Two-sided bounds on the ionization energies of trimethylphosphine

Trimethylphosphine, C₃H₉P, has the SMILES CP(C)C, whose order numbers its heavy atoms. The conformer taken has these (x, y, z) in Å and their images under x → −x: C1 (1.40, 0.05, 0.81), P2 (0, 0.94, 0), C4 (0, 0.05, −1.61), H on C1 (1.46, 0.34, 1.86), H on C1 (1.29, −1.04, 0.74), H on C1 (2.34, 0.34, 0.33), H on C4 (0, −1.04, −1.49), H on C4 (0.88, 0.34, −2.19). Ĥ is the Coulomb Hamiltonian of 8 electrons (34 more are frozen) in 7 orbitals: 6a″² 13a′² 7a″² 14a′² of Hartree–Fock (RHF) in cc-pVDZ, and the span of their 3 most occupied MP2 natural virtuals. Its rounded integrals define a finite-basis problem, not the continuum one. Energies are in eV, with totals counted from E(RHF) = −459.590 Eh. The Fock levels are 6a″ −14.47 (49% on H), 13a′ −12.22 (37% on C4), 7a″ −12.16, 14a′ −8.94 (76% on P2), 8a″ 9.49 (61% on P2), 15a′ 9.52 (61% on P2) and 16a′ 15.08. Percentages are uncertified weights of orbitals on atoms (all H together) and, below, of vectors in excitations i → a of the RHF determinant (only the largest are listed).

ψ is the lowest of 254 ¹A′ states (in Cs). Bound the vertical ionization energies I₁ ≤ I₂ ≤ …, counted within each symmetry, to ²A′ and ²A″ states of C₃H₉P⁺ in the same orbitals, with trial spaces of up to n + 1 holes and n particles (1h, 2h1p, …) and sharp floors under higher levels. Bounds are rounded outwards. Widths are taken from the printed bounds; other table entries, intermediate steps and diagnostics use unrounded values.

As exceptions, the intervals for I + ε and comparisons between bounds come from the printed numbers. In the tables, the Ritz value θ₁ is an upper bound, and so is rounded up.

A converged Temple bound fixes ψ's energy at −0.6143. Counted from there, Ritz values θ_j are upper bounds on I_j. Let W be the Gram matrix of their residuals, with W₁₁ = σ₁². Let β_m be level m + 1, rounded down after an untimed diagonalization and proved by a Cholesky factorization, so that I_(m+1) ≥ β_m. If θ_m < β_m, the eigenvalues of the m×m matrix θ_j δ_jk − W_jk/√((β_m − θ_j)(β_m − θ_k)) are lower bounds on I₁ to I_m (Lehmann; Temple for m = 1).

²A′ has 392 states, beginning with 97% 14a′ hole, 97% 13a′ hole, 94% 14a′² → 15a′ and 60% 7a″ 14a′ → 8a″, and β₁ = 12.10, β₂ = 19.38 and β₃ = 21.14. The bare 14a′ hole has θ = 8.938 + 0.614, and 37% of its variance is from 2h1p terms; its largest part is 15% 14a′² → 16a′. At 2h1p, θ₁ = 9.224, θ₂ = 12.586, W₁₁ = 9.307, W₂₂ = 13.57 and |W₁₂| = 0.02070. Temple gives I₁ ≥ 9.224 − 9.307/(12.10 − 9.224) ≈ 5.98. For m = 2 the diagonal is 9.224 − 9.307/10.156 = 8.31 and 12.586 − 13.57/6.794 = 10.59, and the coupling 0.02070/√(10.156×6.794) = 0.00249, so I₁ ≥ 8.30 and I₂ ≥ 10.58.
space | size | ms | θ₁ | σ₁ | I₁ ≥ (m = 1) | I₁ ≥ (m = 2) | I₁ ≥ (m = 3) | I₂ without β₁
1h | 2 | 0.5 | 9.56 | 3.89 | 3.62 | 8.01 | – | [10.12, 12.83]
2h1p | 26 | 0.5 | 9.23 | 3.05 | 5.98 | 8.30 | 8.44 | [10.84, 12.59]
3h2p | 122 | 1 | 8.923 | 0.510 | 8.840 | 8.897 | 8.901 | [12.069, 12.117]
4h3p | 270 | 4 | 8.9188 | 0.285 | 8.8931 | 8.9109 | 8.9120 | [12.093, 12.111]
5h4p | 366 | 6 | 8.9175 | 0.0136 | 8.9173 | 8.9173 | 8.9173 | [12.1074, 12.1076]
At 2h1p, m = 3 is 4.1 times as tight as Temple.

²A″ has 392 states, beginning with 97% 7a″ hole, 97% 6a″ hole, 94% 14a′² → 8a″ and 51% 7a″ 14a′ → 15a′, and β₁ = 14.36, β₂ = 19.36 and β₃ = 21.04. The bare 7a″ hole has θ = 12.161 + 0.614, and 20% of its variance is from 2h1p terms; its largest part is 14% 7a″ 14a′² → 8a″². At 2h1p, Temple gives I₁ ≥ 12.531 − 3.678²/(14.36 − 12.531) ≈ 5.13.
space | size | ms | θ₁ | σ₁ | I₁ ≥ (m = 1) | I₁ ≥ (m = 2) | I₁ ≥ (m = 3) | I₂ without β₁
1h | 2 | 0.5 | 12.78 | 4.21 | 1.58 | 10.08 | – | [10.16, 15.09]
2h1p | 26 | 0.5 | 12.54 | 3.68 | 5.13 | 10.54 | 10.74 | [12.12, 14.94]
3h2p | 122 | 1 | 12.063 | 0.652 | 11.877 | 12.004 | 12.014 | [14.280, 14.376]
4h3p | 270 | 3 | 12.057 | 0.386 | 11.991 | 12.035 | 12.039 | [14.326, 14.369]
5h4p | 366 | 6 | 12.0536 | 0.0318 | 12.0531 | 12.0534 | 12.0534 | [14.3632, 14.3638]
At 1h, m = 2 is 4.1 times as tight as Temple.

The best bounds, including those from β, compare with Koopmans' theorem (ε is the Fock level, as rounded) as follows, for the distinct tabulated levels enclosed to within 2 eV:
state | largest part | I | width/I | Koopmans' −ε | I + ε
1 ²A′ | 97% 14a′ hole | [8.9173, 8.9175] | 0.0022% | 8.94 | [−0.0227, −0.0225]
1 ²A″ | 97% 7a″ hole | [12.0534, 12.0536] | 0.0017% | 12.16 | [−0.1066, −0.1064]
2 ²A′ | 97% 13a′ hole | [12.1074, 12.1076] | 0.0017% | 12.22 | [−0.1126, −0.1124]
2 ²A″ | 97% 6a″ hole | [14.3632, 14.3638] | 0.0042% | 14.47 | [−0.1068, −0.1062]